Density-matrix bounds for dinitrogen tetroxide (N₂O₄) as the N1–O1 bond stretches, (6e, 6o)

The model geometry is planar D2h, with these bond lengths in Å: N1–O1, N1–O2, N2–O3, N2–O4 1.18; N1–N2 1.71. Angle: O1–N1–N2 112°. From there N1–O1 is set to r = 1.18, 1.4, 1.7, 2, 2.4 and 2.9 Å, the pieces moving rigidly. At each point H is the Coulomb Hamiltonian of 6 electrons in the 6 natural orbitals of a ¹A′ CASSCF/6-31G solution, with 20 inner orbitals (18 a′, 2 a″) kept full. This finite model is defined by its integrals in double precision, and its lower bounds say nothing about the continuum.

Orbitals at 1.18 Å (Cs labels; main atomic weights):
1 (a′): σ(N1–O1); O1 2p 56%, N1 2p 28%
2 (a″): mixed π; O1 2p 65%, O2 2p 22%
3 (a″): nonbonding π; O3 2p 50%, O4 2p 50%
4 (a″): π*(N2–O3, N2–O4); N2 2p 35%, O3 2p 28%, O4 2p 28%
5 (a″): π*(N1–O1, N1–O2); N1 2p 41%, O1 2p 29%
6 (a′): σ*(N1–O1); O1 2p 34%, N1 2p 23%, N1 2s 23%

E(r) is H's lowest singlet eigenvalue, in millihartree (mEh) from −407.760 hartree. The correlation energy will mean its depth below the restricted Hartree–Fock solution of H that is reached from Φ, the closed-shell determinant of these orbitals with most weight in that state. How do the lower bounds hold up along this path, and do MP2 or coupled cluster fall below them?

Energy bounds are rounded outwards (lower ones down, upper ones up), and MP2, CCSD and CCSD(T) energies towards E. The bounds' gaps, and the percentages that follow, come from the printed numbers.

⟨H⟩ is linear in the one- and two-electron density matrices (the moments), so its minimum under conditions that every state obeys is a lower bound, here certified in interval arithmetic. The minimizing moments are called the optimum. With annihilators a, occupations n = a†a and their total N, ⟨B†B⟩ ≥ 0 for any linear combination B of monomials aa (D), a†a† (Q) or a†a (G). For aaa (T1) or a†aa (T2), the three-electron terms cancel in ⟨B†B + BB†⟩ ≥ 0. The moments are spin-invariant, and obey the sum rules ⟨X(N − 6)⟩ = ⟨XS_z⟩ = 0 for X = 1 or a†a.

Full CI gives the trial state Ψ (¹A′), which is numerically exact, so the gaps below are the lower bounds' own slack.
r | natural occupations | weight of Φ | correlation energy | E ≤
1.18 Å | 1.98 1.91 1.85 0.16 0.09 0.02 | 0.87 | 145 | −146.905
1.4 Å | 1.95 1.85 1.84 0.18 0.14 0.05 | 0.83 | 170 | −132.828
1.7 Å | 1.85 1.85 1.69 0.31 0.15 0.15 | 0.73 | 166 | −78.233
2 Å | 1.86 1.55 1.31 0.69 0.46 0.14 | 0.47 | 157 | −51.142
2.4 Å | 1.86 1.22 1.08 0.92 0.78 0.13 | 0.26 | 204 | −53.553
2.9 Å | 1.87 1.09 1.03 0.98 0.91 0.13 | 0.20 | 215 | −55.300

Lower bounds, with each gap as a share of the correlation energy:
r | DQ | DQG | DQG+T1 | DQG+T1+T2
1.18 Å | −396 (172%) | −149.87 (2.0%) | −148.075 (0.81%) | −147.026 (0.083%)
1.4 Å | −586 (267%) | −139.22 (3.8%) | −135.33 (1.5%) | −133.428 (0.35%)
1.7 Å | −713 (382%) | −89.22 (6.6%) | −82.34 (2.5%) | −79.630 (0.84%)
2 Å | −982 (593%) | −57.97 (4.3%) | −53.20 (1.3%) | −51.972 (0.53%)
2.4 Å | −1122 (524%) | −56.68 (1.5%) | −54.048 (0.24%) | −53.620 (0.033%)
2.9 Å | −1150 (509%) | −56.950 (0.77%) | −55.447 (0.068%) | −55.306 (0.0028%)
mean seconds | 0.03 | 0.04 | 0.08 | 0.4

Next is the DQG optimum, uncertified. An eigenvalue is the least value of a condition's mean square over B with coefficients of norm 1 (– if above −10⁻⁵).
r | DQG gap | largest difference from Ψ's occupations | T1 eigenvalue | T2 eigenvalue | gap closed by T1
1.18 Å | 2.965 | 0.0066 | −0.0038 | −0.0056 | 61%
1.4 Å | 6.392 | 0.012 | −0.011 | −0.016 | 61%
1.7 Å | 10.987 | 0.011 | −0.029 | −0.044 | 63%
2 Å | 6.828 | 0.051 | −0.033 | −0.055 | 70%
2.4 Å | 3.127 | 0.039 | −0.063 | −0.10 | 84%
2.9 Å | 1.650 | 0.022 | −0.069 | −0.11 | 91%

At 1.18 Å, Ψ has the leading weights |222000⟩ 0.870, |220200⟩ 0.069, |202020⟩ 0.031 (digits are occupations of that point's natural orbitals, in order). The DQG optimum violates T2, for example on orbitals 1 [σ(N1–O1)], 2 [mixed π] and 6 [σ*(N1–O1)]. Take B₁ = a†₂↓a₂↑a₁↑ and B₂ = a†₆↓a₆↑a₁↑ (braces are anticommutators).
rounded mean of | Ψ | DQG
{B₁†, B₁} = n₁↑n₂↑(1−n₂↓) + (1−n₁↑)(1−n₂↑)n₂↓ = n₂↓ + n₁↑n₂↑ − n₁↑n₂↓ − n₂↑n₂↓ | 0.0039 | 0.0023
{B₂†, B₂} = n₁↑n₆↑(1−n₆↓) + (1−n₁↑)(1−n₆↑)n₆↓ | 0.0006 | 0.0000
{B₁†, B₂} = [n₁↑ + (1−n₁↑)]a†₂↑a†₆↓a₆↑a₂↓ = a†₂↑a†₆↓a₆↑a₂↓ | 0.0015 | 0.0020
In the last column B₂ has a mean square of about zero, which by Cauchy–Schwarz leaves no room for such a cross term. For B = B₁ − B₂, ⟨B†B + BB†⟩ = 0.0023 + 0.0000 − 2×0.0020 = −0.0017, against 0.0015 in Ψ. Alone, this 2×2 block gives E ≥ −149.70, closing 5.7% of the gap.

That optimum also violates T1, for example on orbitals 1 [σ(N1–O1)], 2 [mixed π] and 6 [σ*(N1–O1)]. Take B₁ = a₆↓a₂↑a₁↑ and B₂ = a₆↑a₂↓a₁↑.
rounded mean of | Ψ | DQG
{B₁†, B₁} = n₁↑n₂↑n₆↓ + (1−n₁↑)(1−n₂↑)(1−n₆↓) = 1 − n₁↑ − n₂↑ − n₆↓ + n₁↑n₂↑ + n₁↑n₆↓ + n₂↑n₆↓ | 0.0038 | 0.0035
{B₂†, B₂} = n₁↑n₂↓n₆↑ + (1−n₁↑)(1−n₂↓)(1−n₆↑) | 0.0006 | 0.0000
{B₁†, B₂} = [n₁↑ + (1−n₁↑)]a†₂↑a†₆↓a₆↑a₂↓ = a†₂↑a†₆↓a₆↑a₂↓ | 0.0015 | 0.0020
In the last column B₂ has a mean square of about zero, which by Cauchy–Schwarz leaves no room for such a cross term. For B = B₁ − 2B₂, ⟨B†B + BB†⟩ = 0.0035 + 4×0.0000 − 4×0.0020 = −0.0045, against 0.0002 in Ψ. Alone, this 2×2 block gives E ≥ −149.82, closing 1.7% of the gap.

At 1.7 Å, where the DQG gap is largest in mEh, Ψ has the leading weights |222000⟩ 0.731, |220200⟩ 0.094, |022002⟩ 0.052. The DQG optimum violates T1, for example on orbitals 2 [σ(N1–O1)], 3 [mixed π], 4 [π*(N1–O1, N1–O2)] and 5 [σ*(N1–O1)]. Take B₁ = a₄↓a₄↑a₂↑ and B₂ = a₅↑a₄↑a₃↓.
rounded mean of | Ψ | DQG
{B₁†, B₁} = n₂↑n₄↑n₄↓ + (1−n₂↑)(1−n₄↑)(1−n₄↓) = 1 − n₂↑ − n₄↑ − n₄↓ + n₂↑n₄↑ + n₂↑n₄↓ + n₄↑n₄↓ | 0.133 | 0.144
{B₂†, B₂} = n₃↓n₄↑n₅↑ + (1−n₃↓)(1−n₄↑)(1−n₅↑) | 0.008 | −0.001
{B₁†, B₂} = [n₄↑ + (1−n₄↑)]a†₂↑a†₄↓a₅↑a₃↓ = a†₂↑a†₄↓a₅↑a₃↓ | 0.021 | 0.043
The last column's −0.001 for B₂ is already impossible, and the cross term makes it worse. For B = B₁ − 3B₂, ⟨B†B + BB†⟩ = 0.144 − 9×0.001 − 6×0.043 = −0.123, against 0.079 in Ψ. Alone, this 2×2 block gives E ≥ −88.22, closing 9.1% of the gap.

That optimum also violates T2, for example on orbitals 2 [σ(N1–O1)], 3 [mixed π] and 5 [σ*(N1–O1)]. Take B₁ = a†₅↓a₅↑a₂↑ and B₂ = a†₃↓a₃↑a₂↑.
rounded mean of | Ψ | DQG
{B₁†, B₁} = n₂↑n₅↑(1−n₅↓) + (1−n₂↑)(1−n₅↑)n₅↓ = n₅↓ + n₂↑n₅↑ − n₂↑n₅↓ − n₅↑n₅↓ | 0.012 | 0.005
{B₂†, B₂} = n₂↑n₃↑(1−n₃↓) + (1−n₂↑)(1−n₃↑)n₃↓ | 0.007 | −0.001
{B₁†, B₂} = [n₂↑ + (1−n₂↑)]a†₃↓a†₅↑a₅↓a₃↑ = a†₃↓a†₅↑a₅↓a₃↑ | 0.007 | 0.016
The last column's −0.001 for B₂ is already impossible, and the cross term makes it worse. For B = B₁ − B₂, ⟨B†B + BB†⟩ = 0.005 − 0.001 − 2×0.016 = −0.028, against 0.005 in Ψ. Alone, this 2×2 block gives E ≥ −88.51, closing 6.5% of the gap.

At 2.9 Å, Ψ has the leading weights |211110⟩ 0.227, |222000⟩ 0.203, |220200⟩ 0.189. The DQG optimum violates T2, for example on orbitals 2 [mixed], 3 [mixed π], 4 [π*(N1–O1, N1–O2)] and 5 [σ*(N1–O1)]. Take B₁ = a†₂↑a₅↑a₄↑ and B₂ = a†₅↓a₅↑a₃↓.
rounded mean of | Ψ | DQG
{B₁†, B₁} = (1−n₂↑)n₄↑n₅↑ + n₂↑(1−n₄↑)(1−n₅↑) = n₂↑ − n₂↑n₄↑ − n₂↑n₅↑ + n₄↑n₅↑ | 0.421 | 0.491
{B₂†, B₂} = n₃↓n₅↑(1−n₅↓) + (1−n₃↓)(1−n₅↑)n₅↓ | 0.203 | 0.018
{B₁†, B₂} = [n₅↑ + (1−n₅↑)]a†₄↑a†₅↓a₃↓a₂↑ = a†₄↑a†₅↓a₃↓a₂↑ | −0.247 | −0.180
In the last column the cross term's size exceeds the Cauchy–Schwarz limit √(0.491×0.018) = 0.094. For B = B₁ + 2B₂, ⟨B†B + BB†⟩ = 0.491 + 4×0.018 − 4×0.180 = −0.157, against 0.245 in Ψ. Alone, this 2×2 block, the better of two tried, gives E ≥ −56.878, closing 4.4% of the gap.

MP2, CCSD (iterated from the CISD amplitudes) and CCSD(T) are floating-point values for the same H, on the restricted Hartree–Fock solution that Φ relaxes to. A value below a lower bound is marked with the first rung that shows it. A – means that the method was not run, the reference being too poor, or did not converge. Unmarked values lie above E.
r | HOMO–LUMO gap (hartree) | MP2 | CCSD | CCSD(T)
1.18 Å | 0.57 | −109.0 | −145.81 | −146.43
1.4 Å | 0.52 | −82.5 | −127.8 | −131.73
1.7 Å | 0.47 | 26.3 | −62.3 | −76.0
2 Å | 0.40 | 68.9 | −37.8 | −53.05 < DQG+T1+T2
2.4 Å | 0.32 | 116.2 | – | –
2.9 Å | 0.32 | 125.6 | – | –
CCSD(T) is below this H's exact energy at 2 Å, by at least −51.972 − (−53.05) = 1.078 mEh (0.69% of the correlation energy).

One point's lower bound and another's upper bound enclose E(2.9 Å) − E(1.18 Å), which the trial energies put at 91.605.
conditions | at least | at most | width over that
DQG | −56.950 − (−146.905) = 89.955 | −55.300 − (−149.87) = 94.57 | 5.0%
DQG+T1 | −55.447 − (−146.905) = 91.458 | −55.300 − (−148.075) = 92.775 | 1.4%
DQG+T1+T2 | −55.306 − (−146.905) = 91.599 | −55.300 − (−147.026) = 91.726 | 0.14%
DQG proves that 1.18 Å is the lowest of these points in this orbital space, whereas DQ cannot rule out 1.4 Å, 1.7 Å, 2 Å, 2.4 Å or 2.9 Å.